The spin of six strongly repelling electrons on a seven-site cluster with 11 bonds

The seven sites have one orbital each, and the 11 bonds are 1–2–3–4–5–6, 1–3, 2–5, 2–7, 3–6, 3–7 and 4–6. The Hamiltonian is H = −t Σ hᵢⱼ + U Σ nᵢ↑nᵢ↓, where hᵢⱼ = Σσ (c†ᵢσ cⱼσ + h.c.) hops along a bond. Here t = 1, so energies are in units of t.

This finite Hubbard model holds six electrons, and E(S) is its lowest energy with total spin S. Which spin does the ground state have at large U, and from which U on can that be proved?

Each U that suffices for the proof is rounded up, as are bounds marked ≤. Ratios come from the printed numbers.

The one-electron levels are −3.345606, −1.443426, −0.110511, 0, 1, 1.717382 and 2.182161. The fully polarized state fills the lowest six, for an energy of −2.1822 at any U. There is one hole, and the product of the matrix elements −t is negative around the loop through sites 1, 2 and 3, so Nagaoka's sign condition fails. Let T be the hopping, P project on states with no doubly occupied site, and Q = 1 − P. At U = ∞ only PTP is left.

S | multiplets in P | in Q | lowest of T | lowest of PTP
0 | 35 | 455 | −9.7991 | −3.04265
1 | 63 | 525 | −9.6886 | −2.98802
2 | 35 | 105 | −7.2451 | −2.75653
3 | 7 | 0 | −2.1822 | −2.18216

The singlet wins at U = ∞, and since that state feels no repulsion, its energy E* ≈ −3.04265 is an upper bound at every U. For another spin, let γ be the height of PTP above E*, and κ the depth of T below E*, so that Q(H − E*)Q ≥ U − κ. With B = QTP, the Schur complement shows that this spin lies above E* once U > κ + ‖B(PTP − E*)⁻¹B†‖, and more crudely once U > κ + ‖B‖²/γ. For S = 1 the crude value is about 6.6460 + 21.89/0.05463. Keeping all of QHQ gives the exact U at which the spin passes E*. Each value is rounded up and verified (0.2 s in all), and covers every larger U. S = 3 has no states in Q, and stays above E*.

S | κ | γ | ‖B‖² | U that suffices: crude | with the resolvent | with all of QHQ
1 | 6.6460 | 0.05463 | 21.89 | 408 | 382 | 374
2 | 4.2025 | 0.28612 | 15.17 | 57.3 | 50.6 | 45.3

So the ground state is a singlet for every U ≥ 374. The crude test asks for 1.09 times that, and the resolvent for 1.02 times. The singlet's own energy is lower at finite U, and an upper bound found at one U holds for all smaller U. Using it in place of E* extends the proof a step at a time.

from U | E(0) ≤ | first other spin to reach it | proved down to U
374 | −3.1001 | 1 | 182
182 | −3.1605 | 1 | 119
119 | −3.2225 | 1 | 86.7
86.7 | −3.2889 | 1 | 67.4
67.4 | −3.3586 | 1 | 54.6
54.6 | −3.4315 | 1 | 45.5
45.5 | −3.5078 | 1 | 38.7
38.7 | −3.5876 | 1 | 33.5

Together these prove S = 0 for all U ≥ 33.5, where we stop. Uncertified values of E(S) − E*, for the spins that depend on U, are:

U | S = 0 | S = 1 | S = 2
10 | −1.912 | −1.784 | −0.938
20 | −1.028 | −0.928 | −0.354
50 | −0.424 | −0.349 | 0.027
100 | −0.214 | −0.149 | 0.157
200 | −0.107 | −0.047 | 0.221
500 | −0.043 | 0.014 | 0.260
1000 | −0.022 | 0.034 | 0.273

Other electron numbers N < 7 go the same way.

N | E* | other S | κ | γ | ‖B‖² | U with the resolvent | with all of QHQ
2 | −5.5359 (S = 0) | 1 | −0.7469 | 0.7469 | 0.00 | 0 | 0
3 | −5.9759 (S = 1/2) | 3/2 | −1.0764 | 1.0764 | 0.00 | 0 | 0
4 | −5.8993 (S = 0) | 1 | 2.3458 | 0.3409 | 15.99 | 37.7 | 32
4 | the same | 2 | −0.9998 | 0.9998 | 0.00 | 0 | 0
5 | −4.6024 (S = 1/2) | 3/2 | 3.6427 | 0.0189 | 16.10 | 685 | 679
5 | the same | 5/2 | −0.7029 | 0.7029 | 0.00 | 0 | 0